Free energy of the Ising antiferromagnet on a two-dimensional net with coordination 4 and 6

The infinite net has sites A, B and C in each cell (x,y). The bonds are A–A(0,1), A–B(−1,−1), A–B(−1,1), A–C, A–C(0,−1), B–B(0,1), B–C, B–C(0,−1) and their translates, where a bare letter means cell 0. Each site has a spin + or −, and δᵢⱼ is 1 for equal spins and 0 otherwise. The Boltzmann weight has a factor (4/5)^δᵢⱼ for each bond. Up to a shift of the energy's zero, that is H = −ΣJσᵢσⱼ with βJ = −0.112. Z sums these weights on a box of N sites with free boundaries. Bound p = lim (ln Z)/N, which is −βf per site.

Bounds are rounded outwards (lower ones down, upper ones up). Gaps and percentages come from the printed numbers.

The best product state found is uniform. By Gibbs–Bogoliubov, p is at least any state's entropy plus its mean log weight, here ln 2 + (4/3) ln(4/5), so p ≥ 0.3956.

Order the sites by y, then x, then letter, and write the weight as a product of one factor W per site, which depends on that site and on a few earlier ones, its shield. Summing over the last site turns its W into a number R(shield), and so on backwards, so each site multiplies Z by between min R and max R. Moving a positive factor from some sites in one W to their translates in another leaves p unchanged, and can make R more even. Each site is numbered 0, and its shield 1, 2, … is the first k of its list, but always includes those before the semicolon, with which it interacts.
A: C(0,−1), A(0,−1), B(−1,−1); B(−1,0), C(−1,0), A(1,−1), B(0,−1), C(1,−1), A(−1,0), B(−2,0), C(−2,0)
B: A(1,−1), C(0,−1), B(0,−1); A, C(1,−1), B(−1,0), A(2,−1), B(1,−1), C(−1,0), C(2,−1), A(−1,0)
C: B, A; B(−1,0), C(1,−1), A(1,−1), B(0,−1), C(−1,0), A(2,−1), B(1,−1), A(−1,0), B(−2,0)
Shield states are listed up to reversing all spins.

With nothing moved, only the sites that interact with site 0 matter.
A: W = (4/5)^(δ₀₁ + δ₀₂ + δ₀₃), so R(+++) = 64/125 + 1 = 189/125, R(++−) = R(+−+) = R(+−−) = 16/25 + 4/5 = 36/25.
B: W = (4/5)^(δ₀₁ + δ₀₂ + δ₀₃), so R(+++) = 64/125 + 1 = 189/125, R(++−) = R(+−+) = R(+−−) = 16/25 + 4/5 = 36/25.
C: W = (4/5)^(δ₀₁ + δ₀₂), so R(++) = 16/25 + 1 = 41/25, R(+−) = 2×4/5 = 8/5.
Hence 36/25 × 36/25 × 8/5 ≤ e^(3p) ≤ 189/125 × 189/125 × 41/25, and 0.399 ≤ p ≤ 0.441.

At k = 3, move factors from 1,2 of A to 0,2 of C; 1,3 of A to 0,3 of C and 2,3 of A to 2,3 of C.
A: W = (4/5)^(δ₀₁ + δ₀₂ + δ₀₃) · (31/32)^(δ₁₂ + δ₁₃) · (58/59)^δ₂₃, so R(+++) = 0.472 + 0.923 = 1.395, R(++−) = R(+−+) = 0.620 + 0.775 = 1.395, R(+−−) = 0.7864 + 0.6292 ≈ 1.416.
B: W = (4/5)^(δ₀₁ + δ₀₂ + δ₀₃), so R(+++) = 64/125 + 1 = 189/125, R(++−) = R(+−+) = R(+−−) = 16/25 + 4/5 = 36/25.
C: W = (4/5)^(δ₀₁ + δ₀₂) · (32/31)^(δ₀₂ + δ₀₃) · (59/58)^δ₂₃, so R(+++) = 0.694 + 1.017 = 1.711, R(++−) = 0.661 + 1.032 = 1.693, R(+−+) = 2×0.826 = 1.652, R(+−−) = 0.814 + 0.867 = 1.681.
Hence, rounding outwards, 1.394 × 36/25 × 1.651 ≤ e^(3p) ≤ 1.416 × 189/125 × 1.711, and 0.399 ≤ p ≤ 0.433.

At k = 4, move factors from 2,3 of A to 0,4 of A; 1,2 of A to 0,2 of C; 1,3 of A to 0,3 of C; 1,3 of B to 0,4 of A; 2,3 of B to 0,1 of C and 1,2 of C to 0,4 of B.
A: W = (4/5)^(δ₀₁ + δ₀₂ + δ₀₃) · (55/54)^(δ₀₄ − δ₂₃) · (36/37)^(δ₁₂ + δ₁₃) · (39/38)^δ₀₄, so R(++++) = 0.4975 + 0.9295 = 1.427, R(+++−) = 0.47589 + 0.97159 ≈ 1.447, R(++−+) = R(+−++) = 0.651 + 0.778 = 1.429, R(++−−) = R(+−+−) = 0.6227 + 0.8137 ≈ 1.436, R(+−−+) = 0.821 + 0.628 = 1.449, R(+−−−) = 0.785 + 0.657 = 1.442.
B: W = (4/5)^(δ₀₁ + δ₀₂ + δ₀₃) · (38/39)^(δ₁₃ + δ₂₃) · (58/57)^δ₀₄, so R(++++) = 0.495 + 0.949 = 1.444, R(+++−) = 0.486 + 0.966 = 1.452, R(++−+) = 0.651 + 0.800 = 1.451, R(++−−) = 0.640 + 0.814 = 1.454, R(+−++) = R(+−−−) = 0.635 + 0.779 = 1.414, R(+−+−) = R(+−−+) = 0.624 + 0.793 = 1.417.
C: W = (4/5)^(δ₀₁ + δ₀₂) · (37/36)^(δ₀₂ + δ₀₃) · (39/38)^δ₀₁ · (57/58)^δ₁₂, so R(++++) = R(+++−) = 0.682 + 0.983 = 1.665, R(++−+) = R(++−−) = 0.6634 + 1.0101 ≈ 1.674, R(+−++) = R(+−+−) = 0.844 + 0.822 = 1.666, R(+−−+) = R(+−−−) = 0.821 + 0.845 = 1.666.
Hence, rounding outwards, 1.426 × 1.414 × 1.664 ≤ e^(3p) ≤ 1.450 × 1.455 × 1.674, and 0.403 ≤ p ≤ 0.421.

At k = 5, move factors from 2,3 of A to 0,4 of A; 1,2 of A to 0,2 of C; 1,3 of A to 0,3 of C; 1,2 of B to 0,5 of A; 1,3 of B to 0,4 of A; 2,3 of B to 0,1 of C and 1,2 of C to 0,4 of B.
A: W = (4/5)^(δ₀₁ + δ₀₂ + δ₀₃) · (68/67)^(δ₀₄ − δ₂₃) · (36/37)^(δ₁₂ + δ₁₃) · (43/42)^(δ₀₄ + δ₀₅), so R(+++++) = 0.508 + 0.933 = 1.441, R(++++−) = 1.451, R(+++−+) = 1.458, R(+++−−) = 0.478 + 0.992 = 1.470, R(++−++) = R(+−+++) = 1.441, R(++−+−) = R(+−++−) = 1.444, R(++−−+) = R(+−+−+) = 1.446, R(++−−−) = R(+−+−−) = 1.451, R(+−−++) = 1.469, R(+−−+−) = 1.465, R(+−−−+) = 1.462, R(+−−−−) = 1.459.
B: W = (4/5)^(δ₀₁ + δ₀₂ + δ₀₃) · (42/43)^(δ₁₂ + δ₁₃) · (36/37)^δ₂₃ · (61/60)^δ₀₄, so R(+++++) = R(++++−) = 0.483 + 0.928 = 1.411, R(+++−+) = R(+++−−) = 0.475 + 0.944 = 1.419, R(++−−+) = R(++−−−) = R(+−+−+) = R(+−+−−) = 0.6251 + 0.7944 ≈ 1.420, R(+−−++) = R(+−−+−) = 0.791 + 0.623 = 1.414, R(+−−−+) = R(+−−−−) = 0.778 + 0.633 = 1.411, and otherwise R = 1.417.
C: W = (4/5)^(δ₀₁ + δ₀₂) · (37/36)^(δ₀₁ + δ₀₂ + δ₀₃) · (60/61)^δ₁₂, so R(+++++) = R(++++−) = R(+++−+) = R(+++−−) = 0.683 + 0.984 = 1.667, R(++−++) = R(++−+−) = R(++−−+) = R(++−−−) = 0.665 + 1.011 = 1.676, and otherwise R = 1.667.
Hence, rounding outwards, 1.440 × 1.411 × 1.667 ≤ e^(3p) ≤ 1.470 × 1.420 × 1.676, and 0.406 ≤ p ≤ 0.418.

Next, arbitrary moved factors are optimized for each side separately, the lower one by a local search. The upper bound is then the Markov entropy decomposition, which replaces the entropy per site by that of a site given its shield. Gaps are relative to Δ = p − 0.3956, the gain over uniformly random states, which is 0.0159 at the midpoint of the best bounds.
k | shield states | p ≥ | p ≤ | gap/Δ | time
2 | 10 | 0.399 | 0.422 | 145% | 0.04 s
3 | 12 | 0.399 | 0.422 | 145% | 0.04 s
4 | 24 | 0.4064 | 0.4160 | 60% | 0.06 s
5 | 48 | 0.4102 | 0.4127 | 16% | 0.06 s
7 | 192 | 0.41140 | 0.41161 | 1.3% | 0.1 s
9 | 768 | 0.411472 | 0.411544 | 0.45% | 0.3 s
11 | 3,072 | 0.4115055 | 0.4115097 | 0.026% | 7 s

Adding C(−1,0) for A, C(1,−1) for B and A(1,−1) for C at k = 5 divides the gap by 3.8, while adding B(−1,0) for C at k = 3 doesn't change it to the digits shown. The Bethe approximation, 0.41219, lies 4.3% of Δ above the best upper bound. At k = 7, the upper bound is 0.441 with nothing moved, no better with one-site factors, 0.41163 with pairs, no better with triples and 0.41161 with four-site factors, as with all factors.

The local distribution that attains the k = 11 upper bound has, uncertified, ⟨δᵢⱼ⟩ = 0.448, against 0.500 in the product state. With the weight (4/5)^(δᵢⱼ) changed to w^(δᵢⱼ), the bounds on p are these.
w | product state ≥ | k = 7 ≥ | k = 7 ≤
1/2 | −0.181 | −0.0901 | −0.0852
2/3 | 0.152 | 0.2029 | 0.2044
3/4 | 0.309 | 0.33548 | 0.33596
4/5 | 0.395 | 0.41140 | 0.41161
5/6 | 0.450 | 0.460679 | 0.460775
7/8 | 0.515 | 0.520865 | 0.520896